Three-photon Rabi model with a Kerr term: which of two sectors lies lower

A doublet (σz = ±1, σ₊ = σ₋† = |↑⟩⟨↓|) couples to an untruncated oscillator a. In units of a's quantum,
H = a†a + 1.5σz + 0.2a†²a² + 0.15(a³ + a†³)(σ₊ + σ₋).
E₁ is the lowest energy among the states that H connects to |0,↓⟩ (no quanta), and E₂ the same for |1,↓⟩. Enclose E₂ − E₁.

Bounds are rounded outwards (lower ones down, upper ones up), and pivots are rounded down. Gaps come from the printed numbers.

First sector. a³σ₊ annihilates |0,↓⟩, and a†³σ₊ and a†³σ₋ alternately generate |0,↓⟩, |3,↑⟩, |6,↓⟩, |9,↑⟩, |12,↓⟩, …. In this chain d(n) = ⟨n|H|n⟩ and β(n) = ⟨n−1|H|n⟩², counting sites from 0.
|6j,↓⟩: d(2j) = 6j − 1.5 + 0.2(6j)(6j−1) = 7.2j² + 4.8j − 1.5, β(2j) = 0.0225(6j)(6j−1)(6j−2).
|6j+3,↑⟩: d(2j+1) = (6j+3) + 1.5 + 0.2(6j+3)(6j+2) = 7.2j² + 12j + 5.7, β(2j+1) = 0.0225(6j+3)(6j+2)(6j+1).
Thus d = −1.5, 5.7, 10.5, 24.9, 36.9, 58.5, 77.7, 106.5, … and β = 0, 0.135, 2.7, 11.34, 29.7, 61.425, 110.16, 179.55, ….

Second sector. a³σ₊ annihilates |1,↓⟩, and a†³σ₊ and a†³σ₋ alternately generate |1,↓⟩, |4,↑⟩, |7,↓⟩, |10,↑⟩, |13,↓⟩, ….
|6j+1,↓⟩: d(2j) = (6j+1) − 1.5 + 0.2(6j+1)(6j) = 7.2j² + 7.2j − 0.5, β(2j) = 0.0225(6j+1)(6j)(6j−1).
|6j+4,↑⟩: d(2j+1) = (6j+4) + 1.5 + 0.2(6j+4)(6j+3) = 7.2j² + 14.4j + 7.9, β(2j+1) = 0.0225(6j+4)(6j+3)(6j+2).
Thus d = −0.5, 7.9, 13.9, 29.5, 42.7, 65.5, 85.9, 115.9, … and β = 0, 0.54, 4.725, 16.2, 38.61, 75.6, 130.815, 207.9, ….

In the first sector, ψ = (20, −1) has Σψ² = 401 and Σdψ² = −600 + 5.7 = −594.3, and the links subtract 2(20√0.135) ≥ 14.69, so ⟨H⟩ ≤ (−594.3 − 14.69)/401 ≤ −1.518. For any weight q > 0, a link can lower the energy by at most qψ(n)² + (β/q)ψ(n−1)², by a completed square. So H ≥ diag R, with R(n) = d(n) − q(n) − β(n+1)/q(n+1) and q(0) = 0. In the second sector, q(2j) = 0.2(6j+1)(6j) and q(2j+1) = 0.2(6j+4)(6j+3) give
R(2j) = 7.2j² + 7.2j − 0.5 − 0.2(6j+1)(6j) − 0.1125(6j+2) = 5.325j − 0.725,
R(2j+1) = 7.2j² + 14.4j + 7.9 − 0.2(6j+4)(6j+3) − 0.1125(6j+5) = 5.325j + 4.9375.
Beyond site 3, R(n) ≥ R(4) = 9.925 ≥ x = −0.568, so there the pivots of H − x, eliminated inwards by p(n) = d(n) − x − β(n+1)/p(n+1), are at least q(n). From q(4) = 31.2, rounding down:
p(3): 30.068 − 38.61/31.2 → 28.83
p(2): 14.468 − 16.2/28.83 → 13.906
p(1): 8.468 − 4.725/13.906 → 8.128
p(0): 0.068 − 0.54/8.128 → 0.001
All are positive, so E₂ ≥ −0.568 > −1.518 ≥ E₁.

Conversely, for E₂, ψ = (50, −5, 1) has Σψ² = 2526 and Σdψ² = −1250 + 197.5 + 13.9 = −1038.6, and the links subtract 2(250√0.54 + 5√4.725) ≥ 389.1, so ⟨H⟩ ≤ (−1038.6 − 389.1)/2526 ≤ −0.565. For E₁, q(2j) = 0.2(6j)(6j−1) and q(2j+1) = 0.2(6j+3)(6j+2) give
R(2j) = 7.2j² + 4.8j − 1.5 − 0.2(6j)(6j−1) − 0.1125(6j+1) = 5.325j − 1.6125,
R(2j+1) = 7.2j² + 12j + 5.7 − 0.2(6j+3)(6j+2) − 0.1125(6j+4) = 5.325j + 4.05.
Beyond site 3, R(n) ≥ R(4) = 9.0375 ≥ x = −1.521, and from q(4) = 26.4:
p(3): 26.421 − 29.7/26.4 → 25.296
p(2): 12.021 − 11.34/25.296 → 11.572
p(1): 7.221 − 2.7/11.572 → 6.987
p(0): 0.021 − 0.135/6.987 → 0.001
Hence 0.95 ≤ E₂ − E₁ ≤ −0.565 + 1.521 = 0.956.

With more digits, and the two gaps' sum relative to the splitting of about 0.953:
last site kept | E₁ | E₂ | both gaps/splitting | decided | time
1 | [−1.5200, −1.5187] | [−0.5684, −0.5638] | 0.0062 | yes | 10 ms
2 | [−1.519344, −1.519300] | [−0.56652, −0.56634] | 2.4e-4 | yes | 10 ms
3 | [−1.5193245, −1.5193233] | [−0.5664483, −0.5664436] | 6.2e-6 | yes | 10 ms
So 0.9528750 ≤ E₂ − E₁ ≤ 0.9528809 from the last row, against 1 without the coupling. The last row's upper states have ⟨a†a⟩ ≈ 0.00861 and ⟨σz⟩ ≈ −0.994, against ⟨a†a⟩ ≈ 1.03 and ⟨σz⟩ ≈ −0.984 (uncertified).

With the couplings scaled by λ:
λ | E₂ − E₁
0.25 | [0.997, 0.998]
0.5 | [0.988, 0.989]
0.75 | [0.973, 0.974]
1 | [0.952, 0.953]
1.25 | [0.924, 0.925]
1.5 | [0.888, 0.889]
2 | [0.785, 0.786]